Branching on symmetry in a 2-RDM bound: 7 electrons in 7 orbitals of the methylperoxyl radical with its C–O2 bond stretched to 2.30 Å

The methylperoxyl radical (CH₃O₂, SMILES CO[O], with its heavy atoms numbered from the left), with its C–O2 bond stretched from 1.41 to 2.30 Å. Its heavy atoms lie in the xy plane. Bond lengths in Å: O2–O3 1.30. We keep 7 electrons in 7 localized ROHF/cc-pVDZ orbitals of the doublet, and freeze the other 18. Filled in the mean field: 1 = πz(O2–O3), 2 = p(O3), 3 = σ(C–O2). Half filled: 4 = πz*(O2–O3). Empty: 5 = σ*(C–O2), 6 = outer p(O3), 7 = outer πz(O2–O3). Outer orbitals lie beyond the valence shells.

H = Σ h_pq E_pq + ½ Σ (pq|rs)(E_pq E_rs − δ_qr E_ps), where E_pq = a_p†a_q + b_p†b_q, and a and b annihilate up and down electrons. Our bounds are for this finite model, defined by these rounded integrals, with h_pq = h_qp, (pq|rs) = (qp|rs) = (rs|pq) and all others zero. Repulsion integrals under 15 were replaced by their mean field. All energies are in millihartree.
h11 = −3528, h22 = −3370, h33 = −3117, h44 = −3351, h55 = −2208, h66 = −1830, h77 = −1958, h14 = 54, h17 = 521, h23 = −249, h25 = −177, h26 = 499, h35 = 695, h36 = 89, h47 = −3, h56 = 5
(11|11) = 675, (11|22) = 410, (11|33) = 535, (11|44) = 480, (11|55) = 372, (11|66) = 377, (11|77) = 559, (22|22) = 759, (22|33) = 316, (22|44) = 660, (22|55) = 269, (22|66) = 621, (22|77) = 392, (33|33) = 587, (33|44) = 353, (33|55) = 456, (33|66) = 305, (33|77) = 456, (44|44) = 713, (44|55) = 279, (44|66) = 555, (44|77) = 446, (55|55) = 507, (55|66) = 253, (55|77) = 334, (66|66) = 552, (66|77) = 364, (77|77) = 498
(13|13) = 28, (14|14) = 119, (17|17) = 111, (24|24) = 33, (25|25) = 33, (26|26) = 142, (35|35) = 161, (47|47) = 61
(11|14) = 108, (11|17) = −152, (11|23) = 34, (11|26) = −49, (11|35) = −181, (11|36) = −29, (11|47) = −56, (11|56) = 17, (22|14) = −126, (22|17) = −52, (22|23) = 25, (22|25) = 107, (22|26) = −197, (22|35) = −64, (22|47) = 82, (22|56) = −48, (33|14) = 101, (33|17) = −108, (33|23) = 17, (33|25) = −23, (33|26) = −18, (33|35) = −128, (33|36) = −31, (33|47) = −49, (33|56) = 28, (44|14) = −112, (44|17) = −81, (44|23) = 25, (44|25) = 86, (44|26) = −167, (44|35) = −92, (44|47) = 76, (44|56) = −34, (55|14) = 54, (55|17) = −60, (55|25) = −45, (55|26) = −19, (55|35) = 26, (55|36) = −17, (55|47) = −22, (66|14) = −89, (66|17) = −43, (66|23) = 21, (66|25) = 81, (66|26) = −136, (66|35) = −62, (66|47) = 57, (66|56) = −32, (77|14) = 64, (77|17) = −108, (77|23) = 25, (77|25) = 17, (77|26) = −50, (77|35) = −134, (77|36) = −20, (77|47) = −32
(13|15) = −16, (14|17) = −49, (14|25) = −36, (14|26) = 54, (14|35) = −50, (14|36) = −19, (14|47) = −66, (14|56) = 27, (17|26) = 27, (17|35) = 71, (17|36) = 20, (17|47) = 34, (23|35) = −29, (25|26) = −42, (25|35) = −23, (25|47) = 22, (26|47) = −55, (26|56) = 33, (35|36) = 21, (35|47) = 32, (35|56) = −15, (47|56) = −21

We want a narrow window on the energy E of the lowest doublet. Does symmetry help more than further positivity conditions? The variational 2-RDM (two-electron reduced density matrix) lower bound, or bootstrap, is a semidefinite program. Its unknowns are the one- and two-body moments (expectation values), and it minimizes ⟨H⟩ under conditions that the true state meets. The moments that it finds, the minimizer, need not be those of any state. They can be taken real, and averaged over spin rotations and the changes of orbitals' signs that leave H unchanged. For an open shell, averaging over rotations makes the program smaller but the bound weaker. We start with the sum rules ⟨N⟩ = 7, ⟨E_pq N⟩ = 7⟨E_pq⟩ and ⟨S²⟩ = ¾, and with ⟨O†O⟩ ≥ 0 for every O that removes two electrons (the P condition), adds two (Q) or moves one (G). Our plan from the start is to branch on a symmetry. In the first step we compare that with some cheap conditions, and then we set a target for the gap. At each later step we try further conditions, going on to larger ones, up to a limit, if none gains much. We shortlist them by their results, and from that list keep the cheapest that meets the target, or else the cheapest that gains at least nine tenths as much as the best.

For orbital 1, say, n1 = E11, m1 = 2 − n1, q1 = n1 − 1, S1 is its spin, and z1, s1 and d1 project on zero, single and double occupation. A configuration lists the number of electrons in each orbital. The upper bound comes from a trial state, here the lowest doublet eigenvector, at −13636.496. Its main configurations, with their weights rounded down, are 2221000 81.8%, 2201200 4.5%, 1122100 3.8%, 2121100 2.3%, 2111200 1.8%, 1222000 1.4%. Numbers are computed in floating point unless they are called proved. Proved bounds are rounded outwards. Unproved energies and gains can be off by 1 in their last digit, as we round them so that they add up. Working uses the printed numbers, an expectation value given without working uses the unrounded moments, and a 0 may be a small number rounded.

Step 1. P, Q and G give −13652.827, which leaves a gap of 16.331. We show a few of the moments, rounded, in units of 10⁻³. We mostly pick ones that differ a lot from the trial state's, or that a test below depends on.
moment | meaning | trial state | minimizer
m1n7 | holes in πz(O2–O3) times electrons in outer πz(O2–O3) | 15 | 29
S1·S4 | spin correlation of πz(O2–O3) and πz*(O2–O3) | −2 | −11
S1·S5 | spin correlation of πz(O2–O3) and σ*(C–O2) | −3 | −15
S3·S4 | spin correlation of σ(C–O2) and πz*(O2–O3) | 0 | 25
S4·S5 | spin correlation of πz*(O2–O3) and σ*(C–O2) | −5 | −16
E41 | an electron from πz(O2–O3) to πz*(O2–O3) | −150 | −178
E71E53 | electrons from πz(O2–O3) to outer πz(O2–O3) and from σ(C–O2) to σ*(C–O2) | −92 | −127
Against the trial state, the minimizer changes the terms of H that move no electrons by +26.10. Among the others, it saves most on moving an electron from πz(O2–O3) to πz*(O2–O3) (−8.72), then two electrons from πz(O2–O3) and σ(C–O2) to σ*(C–O2) and outer πz(O2–O3) (−4.97), then an electron from πz(O2–O3) to outer πz(O2–O3) (−4.87).

To find the numbered tests, we scan thousands of simple inequalities at the minimizer, and pick a few that it breaks, favouring short ones with a large estimated gain. For contrast, we sometimes add one that it meets.

(1) An odd number of electrons in πz(O2–O3), πz*(O2–O3) and outer πz(O2–O3) leaves a net spin. With Y = m1 − q4 − n7 and T = S1 + S4 + S7, Y + 2Tz is odd, so its square is at least 1, and averaging over rotations gives 3Y² + 4T² ≥ 3.
⟨Y²⟩ = ⟨1 + m1 + n7 + 2 z1 − s4 + 2 d7 − 2 m1q4 − 2 m1n7 + 2 q4n7⟩ = 1000 + 96 + 17 + 2(6) − 908 + 2(7) − 2(79) − 2(29) + 2(−4) = 7
⟨T²⟩ = ⟨¾ s1 + ¾ s4 + ¾ s7 + 2 S1·S4 + 2 S1·S7 + 2 S4·S7⟩ = ¾(83) + ¾(908) + ¾(3) + 2(−11) + 2(−3) + 2(−6) = 705.5
⟨3Y² + 4T² − 3⟩ = 3(7) + 4(705.5) − 3000 = −157, which is impossible. The trial state gives 0.2.

Erdahl's T1 condition is ⟨O†O + OO†⟩ ≥ 0 for any sum O of products of three annihilators. The three-body terms cancel. T2 is like T1, but for products of a creator followed by two annihilators. Braces limit O to some orbitals. Three sets in braces give the orbitals for each of O's three factors. We can ask that a few orbitals have a positive reduced density matrix, with only the electron numbers and spins that the other orbitals can complete. Its higher moments are new unknowns, shared with any other condition on those orbitals.
A condition's cost is its number of Lagrange multipliers: one for an equation or inequality, and r(r + 1)/2 for each spin block with r rows, which makes 3724 for P, Q and G. Its least eigenvalue is that of its matrix at the current minimizer, in the moments' units, with a row for each distinct product of operators. Its gain is the rise in the bound when we add it and solve again. A density matrix has a row for each allowed state. Higher moments are chosen to make the least eigenvalue as large as possible, even where kept conditions share them.
To search for good orbitals for a type of condition, we estimate the gains of many choices, solve with up to three of the most promising, and list the best. Other candidates may just take the orbitals of a numbered test. In all we solve with 10 conditions, and list 5.
condition | cost | least eigenvalue | gain
T1 on {1}{4}{7} | 4 | −6.1 | 2.409
(1) for every choice of orbitals | 35 | – | 2.477
T1 on {1,4,7} | 37 | −6.1 | 2.870
density matrix of {1,4,7} | 105 | −0.50 | 6.150
T2 on {1,4,7}†{1,4}{4,7} | 276 | −6.6 | 1.824

Now consider symmetry. Every term of H changes the number of electrons in {1,4,7} by an even amount, so an eigenstate can be taken to have a definite parity there, which is that of the number of singly occupied orbitals.
{1,4,7} is odd in the trial state, which requires four inequalities. The minimizer does worst on −1 + s1 + s4 + s7 ≥ 0, with ⟨−1 + s1 + s4 + s7⟩ = −1000 + 83 + 908 + 3 = −6, which shows that it mixes in the other parity.

We can add the density matrix of such a set with both parities, or branch: solve once with only its even states and once with only its odd ones, and take the lower of the two bounds.
orbitals | both parities | even | odd | gain
{1,4,7} | −13646.677 | −13589.195 | −13646.031 | 6.796
As planned, we branch on {1,4,7}, which gains more than the best of the conditions above, though we put a low cap on their cost. The density matrix with both parities already gives 6.150 of that gain. Adding all of T1 instead would gain 8.212 at a cost of 6958. The even branch is already above the trial state, so only the odd one needs more work, and its gap is 9.535. We set a target of 1.5. From now on, a density matrix keeps only the states that can occur in that branch.

Step 2. The unit is now 10⁻⁴.
moment | meaning | trial state | minimizer
z3 | σ(C–O2) empty | 464 | 476
m2n5 | holes in p(O3) times electrons in σ*(C–O2) | 1378 | 1708
S3·S4 | spin correlation of σ(C–O2) and πz*(O2–O3) | −1 | 242
S4·S5 | spin correlation of πz*(O2–O3) and σ*(C–O2) | −49 | −293
E41 | an electron from πz(O2–O3) to πz*(O2–O3) | −1498 | −1614

The negative eigenvalues of the whole T1 matrix, over spin orbitals, add up to −2076 in those units, with most weight on products of the orbitals 345 (12%), 246 (8%), 155 (6%) and 256 (5%). Those of T2 add up to −9752, led by 4†35 (5%), 3†34 (5%), 2†35 (4%) and 3†25 (3%).

(2) The spin of πz*(O2–O3) can couple to σ(C–O2) only while that holds one electron, and S3·S4 is −¾ in a singlet and ¼ in a triplet. So S3·S4 ≤ ¼ s3.
⟨¼ s3 − S3·S4⟩ = ¼(464) − 242 = −126, which is impossible. The trial state gives 105. Mixing in 126/231 ≈ 55% of the trial state would repair it, so alone it can close at most that much of the gap.

(3) X = m1 + n6 − n7 takes integer values, so X² ≥ X.
⟨X⟩ = ⟨m1 + n6 − n7⟩ = 946 + 130 − 153 = 923
⟨X²⟩ = ⟨m1 + n6 + n7 + 2 z1 + 2 d6 + 2 d7 + 2 m1n6 − 2 m1n7 − 2 n6n7⟩ = 946 + 130 + 153 + 2(34) + 2(41) + 2(22) + 2(80) − 2(200) − 2(102) = 979
⟨½X(X − 1)⟩ = ½(979) − ½(923) = 28, so it holds. The trial state gives 50.

(4) An odd number of electrons in p(O3), σ(C–O2) and outer p(O3) leaves a net spin. With Y = m2 + m3 − 2 n5 − n6 + 1 and T = S2 + S3 + S6, Y + 2Tz is odd, so 3Y² + 4T² ≥ 3.
⟨Y²⟩ = ⟨1 + 3 m2 + 3 m3 − n6 + 2 z2 + 2 z3 + 8 d5 + 2 d6 + 2 m2m3 − 4 m2n5 − 2 m2n6 − 4 m3n5 − 2 m3n6 + 4 n5n6⟩ = 10000 + 3(1245) + 3(1417) − 130 + 2(128) + 2(476) + 8(805) + 2(41) + 2(470) − 4(1708) − 2(216) − 4(2642) − 2(106) + 4(92) = 8850
⟨T²⟩ = ⟨¾ s2 + ¾ s3 + ¾ s6 + 2 S2·S3 + 2 S2·S6 + 2 S3·S6⟩ = ¾(989) + ¾(464) + ¾(48) + 2(−205) + 2(−24) + 2(−20) ≈ 628
⟨3Y² + 4T² − 3⟩ = 3(8850) + 4(628) − 30000 = −938, which is impossible. The trial state gives 15.1.

T2′ extends T2 by letting each of its two squares add its own single annihilators, on any of the same orbitals, to O. Doublet or quartet limits O to that spin.
We solve with 22 conditions, and list 12.
condition | cost | least eigenvalue | gain
(2) alone | 1 | – | 0.049
(4) alone | 1 | – | 0.150
density matrix of {3,4} | 15 | −63 | 0.049
T1 on {1,4,7} | 37 | 0.28 | 0.000
density matrix of {2,3,5} | 105 | −2.9 | 0.446
quartet T1 on {1,2,3,4,5,6} | 210 | −30 | 0.786
quartet T2 on {2,3,5,6} | 300 | −38 | 0.731
T2′ on {1,4}†{2,3,5}{2,3,5} | 427 | −311 | 0.392
density matrix of {2,3,5,6} | 483 | −2.9 | 2.480
quartet T2 on {2,3,5,6}†{2,5,6,7}{3,5,6,7} | 820 | −38 | 0.731
T2 on {2,3,5}†{1,4}{2,3,5} | 837 | −418 | 0.461
T1 on {2,3,4,5,6} | 875 | −124 | 1.814
We keep the density matrix of {2,3,5,6}, and the gap falls to 7.055.

Step 3.
moment | meaning | trial state | minimizer
S1·S5 | spin correlation of πz(O2–O3) and σ*(C–O2) | −31 | −183
S3·S4 | spin correlation of σ(C–O2) and πz*(O2–O3) | −1 | 249
S4·S5 | spin correlation of πz*(O2–O3) and σ*(C–O2) | −49 | −333
E41 | an electron from πz(O2–O3) to πz*(O2–O3) | −1498 | −1591
E62E74 | electrons from p(O3) to outer p(O3) and from πz*(O2–O3) to outer πz(O2–O3) | 360 | 627

The negative eigenvalues of T1 add up to −1667, led by 345 (14%), 155 (8%), 246 (8%) and 237 (6%). Those of T2 add up to −9369, led by 4†35 (6%), 3†34 (5%), 3†15 (4%) and 2†15 (4%).

(5) While σ*(C–O2) holds one electron, the other orbitals have spin 0 or 1, to make ½ in all. Then S5·S = ½(S² + S5² − (S − S5)²) is ¾ or −¼. So S5·S ≥ −¼ s5.
⟨S5·S⟩ = ⟨¾ s5 + S1·S5 + S2·S5 + S3·S5 + S4·S5 + S5·S6 + S5·S7⟩ = ¾(872) + (−183) + (−515) + (−119) + (−333) + (−18) + 7 = −507
⟨¼ s5 + S5·S⟩ = ¼(872) + (−507) = −289, which is impossible. The trial state gives 133. So alone it can close at most 289/422 ≈ 68% of the gap.

A triangle inequality says that the probabilities of an occupation pattern on three spin orbitals and of its opposite have a nonnegative sum.
We solve with 24 conditions, and list 12. From a long list like this one we also drop some at random, but never the best of all.
condition | cost | least eigenvalue | gain
(5) alone | 1 | – | 0.143
(5) for every choice of orbitals | 7 | – | 0.148
quartet T1 on {1,2,3,4,5,6} | 210 | −22 | 0.137
density matrices of {1,3,4}, {2,3,4} and {3,4,5} | 315 | −35 | 0.224
T2′ on {1,4}†{2,3}{3,5} | 321 | −308 | 0.593
all triangle inequalities | 728 | −5.1 | 0.003
density matrix of {2,3,4,5} | 925 | −9.1 | 0.881
T1 on {1,2,3,4,5,6} | 2695 | −170 | 0.902
T1 on {1,2,3}{1,4,5,7}{2,3,5,6} | 2793 | −193 | 0.937
T2′ on {1,2,3,4,5}†{3,5}{1,2,3,5} | 2810 | −316 | 0.807
T2 on {1,2,3,4,5}†{2,3,5}{1,2,3,4,5} | 6600 | −392 | 1.196
all of T1 | 6958 | −198 | 1.854
We keep all of T1, and the gap falls to 5.201.

Step 4.
moment | meaning | trial state | minimizer
S1·S5 | spin correlation of πz(O2–O3) and σ*(C–O2) | −31 | −99
S2·S4 | spin correlation of p(O3) and πz*(O2–O3) | 40 | 87
S3·S4 | spin correlation of σ(C–O2) and πz*(O2–O3) | −1 | 35
E41 | an electron from πz(O2–O3) to πz*(O2–O3) | −1498 | −1553
E62E74 | electrons from p(O3) to outer p(O3) and from πz*(O2–O3) to outer πz(O2–O3) | 360 | 580
Against the trial state, the minimizer changes the terms of H that move no electrons by +8.38. Among the others, it saves most on moving an electron from πz(O2–O3) to πz*(O2–O3) (−2.66), then two electrons from p(O3) and πz*(O2–O3) to outer p(O3) and outer πz(O2–O3) (−2.42), then two electrons from πz(O2–O3) and σ(C–O2) to σ*(C–O2) and outer πz(O2–O3) (−2.31).

The negative eigenvalues of T2 add up to −1274, led by 4†35 (7%), 2†35 (6%), 3†35 (5%) and 3†34 (5%).

We solve with 10 conditions, and list 8.
condition | cost | least eigenvalue | gain
density matrix of {2,3,4,5} | 925 | −1.5 | 0.314
density matrices of {1,2,3,5} and {2,3,4,5} | 1850 | −1.5 | 0.336
quartet T2 on {1,2,3,4,5,6,7}†{1,3,5,6,7}{2,3,5,6,7} | 5565 | −13 | 0.147
T2′ on {1,2,3,4,5,7}†{2,3,5}{2,3,5,7} | 5919 | −61 | 0.280
T2′ on {1,2,3,4,5} | 10455 | −67 | 0.245
quartet T2 | 10878 | −21 | 0.215
T2′ on {1,2,3,4,5}†{1,2,3,5}{2,3,4,5,6} | 16513 | −68 | 0.509
T2 on {1,2,3,4,5,6,7}†{2,3,5,6}{1,2,3,4,5,6} | 30051 | −67 | 1.182
We keep T2 on {1,2,3,4,5,6,7}†{2,3,5,6}{1,2,3,4,5,6}, and the gap falls to 4.019.

In one more step we solve with 4 conditions, but the one that we would keep narrows the gap by only 3%. We stop without it.

The bound falls short of the target. Without branching, the same additions and the density matrix of {1,4,7} with both parities would leave 4.500. For comparison, the odd branch would leave 5.920 with all of T1 at a cost of 6958, or 1.379 with all of T2′ at a cost of 74781.

For the member of the multiplet with Sz = S, which S₊ annihilates, instead of the average over rotations, P, Q and G alone would cost 10675 and leave an energy gap of 9.270.

For the conditions that we kept, the Lagrange multipliers write H as a constant plus terms with nonnegative expectation values (a sum-of-squares certificate, too long to print). Rounding them and the trial state, checking in exact arithmetic and rounding the result outwards proves that the even branch is at least −13589.195, and that −13640.515 ≤ E ≤ −13636.495.
Evaluating the certificate in the trial state shows where the remaining gap is, rounded so as to add up: 0.086 in P, 0.079 in Q, 1.900 in G, 0.251 in the density matrix of {1,4,7}, 0.107 in the density matrix of {2,3,5,6}, 0.559 in all of T1 and 1.037 in T2 on {1,2,3,4,5,6,7}†{2,3,5,6}{1,2,3,4,5,6}.